The low levels of Be₄H₂¹⁷⁺ as a piece of the face-centred cubic lattice

Nuclei 1–6, of charges 4, 4, 1, 1, 4, 4, are fixed at (0,1,1), (1,0,1), (1,1,0), (2,2,0), (2,3,1) and (3,2,1), in units of 0.6/√2. An electron in ℝ³, at distances r₁, …, r₆ from them, has H = −½Δ − 4/r₁ − 4/r₂ − 1/r₃ − 1/r₄ − 4/r₅ − 4/r₆ in atomic units. Which levels lie below −15.125, and in what order?

Bounds are rounded outwards (lower ones down, upper ones up). Gaps come from the printed bounds.

The point group C₂v makes the sites within {1,2,5,6} and {3,4} equivalent. Its 4 symmetry sectors are named here by a function that belongs to each, about the centroid, (s) being the invariant one. The second level of (s) is called 2(s). One s orbital on each of the 6 sites spans 2×(s), 2×(x+y), (x−y) and (x²−y²), and the 18 p orbitals span 5×(s), 5×(x+y), 4×(x−y) and 4×(x²−y²).

The table gives the distances Rᵢⱼ and, from their unrounded values, the potential of the other charges Zⱼ and ⟨H⟩ (rounded up) in each nucleus's own 1s orbital.
site | to 1 | to 2 | to 3 | to 4 | to 5 | to 6 | Σ Zⱼ/Rᵢⱼ | 1s energy
1 | 0 | 0.6 | 0.6 | 1.04 | 1.2 | 1.34 | 15.6 | −23.3
3 | 0.6 | 0.6 | 0 | 0.6 | 1.04 | 1.04 | 22.7 | −14.0

By Birman–Schwinger, the levels below −(5.5)²/2 are as many as the eigenvalues above 5.5 of Σ ZᵢPᵢₙ/n, where Zᵢ is site i's charge and Pᵢₙ projects on its shell n of Sturmians (hydrogen orbitals with exponent 5.5) in the inner product of −½Δ + 15.125. Past shell N, replacing 1/n by 0 can only lower that count, and by 1/(N+1) only raise it. The larger count is finite once 18/(N+1) < 5.5, from N = 3 on. Interval arithmetic gives these numbers of levels in each sector, and of states in all:
N | (s) | (x+y) | (x−y) | (x²−y²) | states | time
2 | ≥1 | ≥0 | ≥0 | ≥0 | ≥1 | 4 ms
3 | 1–5 | 1–5 | 0–2 | 0–2 | 2–14 | 10 ms
4 | 1–3 | 1–2 | 1 | 0–1 | 3–7 | 20 ms
6 | 3 | 1 | 1 | 1 | 6 | 50 ms
So exactly 6 states, not counting spin, lie below −15.125.

Moving the exponent from 5.5 until a count changes encloses each level E.
level | N=4 (60 ms) | N=8 (0.3 s) | N=12 (3.5 s) | functions | last gap/(−E)
1(s) | [−28.2, −22.8] | [−26.31, −25.80] | [−26.18, −26.00] | 1014 | 0.7%
2(s) | [−19.3, −14.8] | [−17.89, −17.52] | [−17.800, −17.703] | 1014 | 0.5%
3(s) | [−17.0, −12.2] | [−16.32, −16.17] | [−16.290, −16.261] | 1014 | 0.2%
1(x+y) | [−27.7, −19.8] | [−25.39, −24.71] | [−25.22, −25.00] | 1014 | 0.9%
1(x−y) | [−24.1, −16.2] | [−20.7, −19.6] | [−20.39, −20.09] | 936 | 1%
1(x²−y²) | [−23.8, −12.8] | [−19.9, −18.4] | [−19.54, −19.14] | 936 | 2%
Of 12 pairs of levels in different sectors, these columns order 2, 11 and 12. N = 12 proves 1(s) < 1(x+y) < 1(x−y) < 1(x²−y²) < 2(s) < 3(s).

The first excitation, to 1(x+y), costs between 0.780 and 1.18.

With all lengths times 0.5, N = 12 gives 1(s) in [−43.170, −43.112], 1(x+y) in [−36.67, −36.56], 1(x−y) in [−27.260, −27.191], 1(x²−y²) in [−20.80, −20.64], 2(s) in [−24.611, −24.599] and 3(s) in [−20.577, −20.545]. So on the way 1(x²−y²) crosses 2(s).